⁵⁴Fe in the f7/2–p3/2–f5/2–p1/2 shell model with a surface delta force

⁵⁴Fe is modelled as six protons outside an inert ⁴⁸Ca core, in the finite basis of the orbits 0f7/2, 1p3/2, 0f5/2 and 1p1/2 at ε = 0, 3.5, 4.7 and 6 MeV. They interact only through the surface delta force −4πA δ(Ω₁₂), with all radial integrals set to 1 and A = 0.3 MeV. Bound the ground-state energy E, the lowest of 3,952 levels.

Bounds are rounded outwards (lower ones down, upper ones up). Gaps come from the printed numbers, and each set of other percentages is rounded to sum to 100%, counting any unlisted rest.

Some diagonal elements of the interaction V, in MeV:
f7/2–f7/2, J = 0, 2, 4, 6: −1.20, −0.29, −0.14, −0.07
f7/2–p3/2, J = 2…5: −0.62, 0, −0.19, 0
f7/2–f5/2, J = 1…6: 0, −0.07, 0, −0.16, 0, −0.42
p3/2–p3/2, J = 0, 2: −0.60, −0.12
p3/2–f5/2, J = 1…4: 0, −0.10, 0, −0.34
f5/2–f5/2, J = 0, 2, 4: −0.90, −0.21, −0.09
Between J = 0 pairs in f7/2, p3/2, f5/2, p1/2, V ≈ [−1.20, −0.85, −1.04, −0.60; −0.85, −0.60, −0.73, −0.42; −1.04, −0.73, −0.90, −0.52; −0.60, −0.42, −0.52, −0.30].

Average over all determinants of (f7/2)⁶. Pair counts times means of the unrounded V are 15·(−0.1714) for f7/2–f7/2. With Σε = 0, this centroid gives E ≤ −2.57.

H is the sum over 15 pairs of V + (ε₁ + ε₂)/5, whose lowest eigenvalues are at least −2.195 (J = 0), −1.069 (J = 2), −0.410 (J = 4) and −0.117 (J = 6). So E ≥ 15·(−2.195) ≥ −32.93. By Yang's bound one pair state holds at most 6·16/(2·20) = 12/5 pairs, so filling the multiplets gives E ≥ (12/5)·(−2.195) + 12·(−1.069) + (3/5)·(−0.410) ≥ −18.35.

Minimizing ⟨H⟩ over two-body density matrices that obey necessary conditions gives a lower bound. Coupled to good angular momentum, the matrix has 94 entries. D, Q and G require ⟨O†O⟩ ≥ 0 for O = aa, a†a† and a†a, and T1 and T2 require ⟨O†O + OO†⟩ ≥ 0 for a†a†a† and a†a†a, in blocks labelled by the rank of O. Where a row's optimum clearly violates a block not yet imposed, one is named.
conditions | blocks, largest size | E ≥ | gap | violated eigenvalue | time
D | 7, 8 | −32.915 | 1843% | G(1): −2.1 | 30 ms
DQ | 14, 8 | −32.898 | 1842% | G(1): −2.0 | 60 ms
DG | 15, 13 | −4.232 | 6.4% | T2(3/2): −0.0074 | 0.1 s
DQG | 22, 13 | −4.232 | 6.4% | T2(3/2): −0.0074 | 0.1 s
+T1 | 31, 28 | −4.232 | 6.4% | T2(3/2): −0.0074 | 0.3 s
+T2 | 41, 89 | −4.165 | 2.1% | – | 3 s
From above, Hartree–Fock (0.1 s) gives −2.930, seniority 0 (15 states, 10 ms) gives −4.060 and diagonalization (3,952 states, 0.2 s) gives −4.132. So −4.165 ≤ E ≤ −4.132 MeV, with the lower bound from the +T2 row, whose own certificate isn't printed. Gaps to that upper bound are shares of 1.562 MeV, the trial state's gain below the centroid.

In the trial state, the DQG certificate's squares make up its gap of 0.100 MeV (D 54%, G 46%). Of its 8 G blocks, these matter most. Listed, from unrounded values, are the lowest eigenvalue at the DQ optimum, the MeV lost if the block is dropped, its squares' value in the trial state, and the main transitions in its leading square.
block | eigenvalue | loss | value | transitions
(1) | −2.00 | 0.55 | 0.01 | 33% f5/2→p3/2, 24% f5/2→f5/2, 20% p3/2→f5/2
(3) | −2.00 | 0.37 | 0.02 | 29% p1/2→f5/2, 21% f5/2→f5/2, 18% f5/2→p1/2
(5) | −2.00 | 0.065 | 0.004 | 52% p3/2→f7/2, 41% f7/2→f7/2, 5% f5/2→f5/2
(2) | −1.25 | 0.065 | 0.01 | 24% p3/2→f7/2, 21% f5/2→f7/2, 16% p1/2→p3/2
(4) | −1.25 | 0.034 | 0.01 | 46% f5/2→f7/2, 36% p1/2→f7/2, 7% p3/2→f7/2

The orbits' occupations (uncertified), and the number of pairs in the fullest J = 0 state, with I the total spin:
optimum | f7/2 | p3/2 | f5/2 | p1/2 | pairs | ⟨I²⟩
DQ | 4.00 | 0.81 | 0.94 | 0.25 | 15.00 | −297.9
DQG | 5.84 | 0.07 | 0.07 | 0.02 | 1.54 | 0.02
+T1 | 5.84 | 0.07 | 0.07 | 0.02 | 1.54 | 0.02
+T2 | 5.86 | 0.07 | 0.06 | 0.02 | 1.54 | 0.1
Hartree–Fock | 5.99 | 0.01 | <0.001 | <0.001 | 0.75 | 7.1
seniority 0 | 5.87 | 0.07 | 0.06 | 0.01 | 1.56 | 0
diagonalization | 5.86 | 0.07 | 0.06 | 0.01 | 1.55 | 0.0

With ⟨H⟩ ≤ −4.13 added, the last rung proves that the lowest state has, on average, 5.77 to 5.92 nucleons in f7/2, 0.02 to 0.13 in p3/2, 0.02 to 0.12 in f5/2 and 0.00 to 0.04 in p1/2. So f7/2 holds at least 0.08 fewer than the 6 of simple filling.